Order of two Bloch levels at Γ in a tetragonal lattice with space group P4̄n2

A particle in the infinite continuum has H = −∇² + V, with

V = 0.3 C₁ − 0.3 C₂ − 0.6 C₃ − 0.1 C₄
C₁ = cos x cos z + cos y cos z
C₂ = cos x sin z − cos y sin z
C₃ = sin x sin y sin z
C₄ = cos 2x + cos 2y

The coordinates are the phases bᵢ·r of the cell's reciprocal basis, so ∇² = ∂x² + ∂y² + 1.5∂z², with energies in units of ħ²b₁²/2m. Reciprocal vectors G = (h, j, l) have integer entries, and |G|² = h² + j² + 1.5l².

At Bloch vector k = (0, 0, 0), sector A is odd under (x, y, z) → (−x + π, y + π, z + π) and (−y + π, −x + π, −z + π). Sector B is even under (−y + π, −x + π, −z + π), and odd under (−x + π, y + π, z + π). Bound their lowest levels, E_A and E_B, and Δ = E_B − E_A.

Bounds are rounded outwards (lower ones down, upper ones up). Percentages and bounds on Δ come from the printed numbers.

Term by term V ≥ −(0.3×2 + 0.3×2 + 0.6×1 + 0.1×2) = −2, and subdividing the cell proves V ≥ v = −0.801.

Sector A has symmetrized waves of kinetic energy 1, 1.5, 3.5, …, of which eleven are needed.

function | kinetic energy t | mean square
f₁ = cos x + cos y | 1 | 1
f₂ = cos z | 1.5 | 1/2
f₃ = cos x cos y cos z | 3.5 | 1/8
f₄ = cos 2x cos y + cos x cos 2y | 5 | 1/2
f₅ = cos 2x cos z + cos 2y cos z | 5.5 | 1/2
f₆ = cos 2x sin z − cos 2y sin z | 5.5 | 1/2
f₇ = sin 2x sin y sin z + sin x sin 2y sin z | 6.5 | 1/4
f₈ = cos x cos 2z + cos y cos 2z | 7 | 1/2
f₉ = cos x sin 2z − cos y sin 2z | 7 | 1/2
f₁₀ = sin x sin y sin 2z | 8 | 1/8
f₁₁ = cos 3x + cos 3y | 9 | 1

C₁f₁ = f₂ + 2 f₃ + (1/2) f₅
C₂f₁ = (1/2) f₆
C₃f₁ = (1/2) f₇
C₄f₁ = (1/2) f₁ + f₄ + (1/2) f₁₁
Vf₁ = −0.05 f₁ + 0.3 f₂ + 0.6 f₃ − 0.1 f₄ + 0.15 f₅ − 0.15 f₆ − 0.3 f₇ − 0.05 f₁₁
C₁f₂ = (1/2) f₁ + (1/2) f₈
C₂f₂ = (1/2) f₉
C₃f₂ = (1/2) f₁₀
C₄f₂ = f₅
Vf₂ = 0.15 f₁ − 0.1 f₅ + 0.15 f₈ − 0.15 f₉ − 0.3 f₁₀

So f₁ has energy θ = 1 − 0.05 = 0.95, and squared couplings (after normalization) w₂ = 0.3²/2 = 0.045, w₃ = 0.6²/8 = 0.045, w₄ = 0.1²/2 = 0.005, w₅ = 0.15²/2 = 0.01125, w₆ = 0.15²/2 = 0.01125, w₇ = 0.3²/4 = 0.0225 and w₁₁ = 0.05² = 0.0025. Orthogonal to f₁ and f₂, H ≥ t + v ≥ 3.5 − 0.801 = 2.699. So E = 0.841 is a lower bound if the Schur complement of H − E on f₁ and f₂ is nonnegative. Each other function lowers that by at most the product of its couplings over t + v − E, which leaves [[a, b], [b, c]], with
a = 0.109 − 0.045/1.858 − 0.005/3.358 − 0.0225/3.858 − 0.0225/4.858 − 0.0025/7.358 ≥ 0.0724
c = 0.3295 − 0.005/3.858 − 0.0225/5.358 − 0.01125/6.358 ≥ 0.3222
|b| = |0.15 + 0.0075/3.858| ≤ 0.152
As a > 0 and ac ≥ b², E_A ≥ 0.841. From above, f₁ + u f₂ has energy (0.95 + 0.3 u + 0.75 u²)/(1 + 0.5 u²), and u = −0.48 gives E_A ≤ 0.878.

Sector B starts at t = 1, 1.5, 2, …, of which twelve are needed.

function | t | mean square
g₁ = cos x − cos y | 1 | 1
g₂ = sin z | 1.5 | 1/2
g₃ = sin x sin y | 2 | 1/4
g₄ = cos x cos y sin z | 3.5 | 1/8
g₅ = cos 2x cos y − cos x cos 2y | 5 | 1/2
g₆ = cos 2x cos z − cos 2y cos z | 5.5 | 1/2
g₇ = cos 2x sin z + cos 2y sin z | 5.5 | 1/2
g₈ = sin 2x sin y sin z − sin x sin 2y sin z | 6.5 | 1/4
g₉ = cos x cos 2z − cos y cos 2z | 7 | 1/2
g₁₀ = cos x sin 2z + cos y sin 2z | 7 | 1/2
g₁₁ = sin x sin y cos 2z | 8 | 1/8
g₁₂ = cos 3x − cos 3y | 9 | 1

C₁g₁ = (1/2) g₆
C₂g₁ = g₂ − 2 g₄ + (1/2) g₇
C₃g₁ = (1/2) g₈
C₄g₁ = (1/2) g₁ − g₅ + (1/2) g₁₂
Vg₁ = −0.05 g₁ − 0.3 g₂ + 0.6 g₄ + 0.1 g₅ + 0.15 g₆ − 0.15 g₇ − 0.3 g₈ − 0.05 g₁₂
C₁g₂ = (1/2) g₁₀
C₂g₂ = (1/2) g₁ − (1/2) g₉
C₃g₂ = (1/2) g₃ − (1/2) g₁₁
C₄g₂ = g₇
Vg₂ = −0.15 g₁ − 0.3 g₃ − 0.1 g₇ + 0.15 g₉ + 0.15 g₁₀ + 0.3 g₁₁

Here θ = 1 − 0.05 = 0.95, and w₂ = 0.3²/2 = 0.045, w₄ = 0.6²/8 = 0.045, w₅ = 0.1²/2 = 0.005, w₆ = 0.15²/2 = 0.01125, w₇ = 0.15²/2 = 0.01125, w₈ = 0.3²/4 = 0.0225 and w₁₂ = 0.05² = 0.0025. Keeping g₁ and g₂, with E = 0.827 below 2 − 0.801:
a = 0.123 − 0.045/1.872 − 0.005/3.372 − 0.0225/3.872 − 0.0225/4.872 − 0.0025/7.372 ≥ 0.0867
c = 0.3365 − 0.0225/0.372 − 0.005/3.872 − 0.0225/5.372 − 0.01125/6.372 ≥ 0.2687
|b| = |−0.15 − 0.0075/3.872| ≤ 0.152
As a > 0 and ac ≥ b², E_B ≥ 0.827. From above, g₁ + u g₂ has energy (0.95 − 0.3 u + 0.75 u²)/(1 + 0.5 u²), and u = 0.48 gives E_B ≤ 0.878.

So far −0.051 ≤ Δ ≤ 0.037, which leaves the order open. Now let P project on a sector's n functions of least kinetic energy, listed above or not. Ritz's upper bound ignores the rest. Schur's lower bound keeps the couplings to them, but lowers V to −0.801 among them. Aronszajn's lowers W = V + 0.801 ≥ 0 to WP(PWP)⁻¹PW, and also bounds the second level, which Temple's inequality needs.

sector | n | Ritz (upper) | Schur | Aronszajn | Temple | (upper − best lower)/splitting | time
A | 1 | 0.95 | 0.56 | 0.61 | −0.48 | 9214% | 4 ms
A | 3 | 0.862 | 0.847 | 0.847 | 0.770 | 406% | 4 ms
A | 8 | 0.8509 | 0.8492 | 0.8492 | 0.8369 | 46% | 5 ms
A | 18 | 0.849460 | 0.849443 | 0.849443 | 0.849173 | 0.46% | 5 ms
A | 40 | 0.84944469 | 0.84944466 | 0.84944466 | 0.84944408 | 0.00081% | 7 ms
B | 1 | 0.95 | 0.56 | 0.61 | −0.48 | 9214% | 3 ms
B | 3 | 0.874 | 0.838 | 0.840 | 0.709 | 921% | 3 ms
B | 7 | 0.8512 | 0.8449 | 0.8450 | 0.8006 | 168% | 3 ms
B | 16 | 0.845797 | 0.845751 | 0.845752 | 0.845053 | 1.2% | 5 ms
B | 36 | 0.84575546 | 0.84575449 | 0.84575449 | 0.84572979 | 0.026% | 7 ms
B | 80 | 0.84575454 | 0.84575453 | 0.84575453 | 0.84575452 | 0.00027% | 14 ms

Hence −0.00369016 ≤ Δ ≤ −0.00369012, and B is lower. Among all the levels at this k (uncertified), E_A is band 3 and E_B is band 2.

First-order perturbation theory gives Δ = 0, missing the splitting. Second order gives 0.95 − 0.045/0.5 − 0.045/2.5 − 0.005/4 − 0.0225/4.5 − 0.0225/5.5 − 0.0025/8 ≈ 0.83135 for A, which is provably too low, by about 490% of |Δ|. For B it gives 0.95 − 0.045/0.5 − 0.045/2.5 − 0.005/4 − 0.0225/4.5 − 0.0225/5.5 − 0.0025/8 ≈ 0.83135, which is provably too low, by about 390% of |Δ|.

Against E_A ≈ 0.849445, at n = 8 the Ritz value, 0.850874, is 0.001429 too high and the Schur bound, 0.849260, is 0.000185 too low. The omitted part of the state has mean kinetic energy 7.6 and mean potential −0.05 (uncertified), where the bound assumes −0.801. Giving every omitted function the least of their kinetic energies, 7, makes the Schur bound 0.849024, which multiplies its error by 2.3. Using the floor −2 instead makes the Schur bound 0.848846, which multiplies its error by 3.2.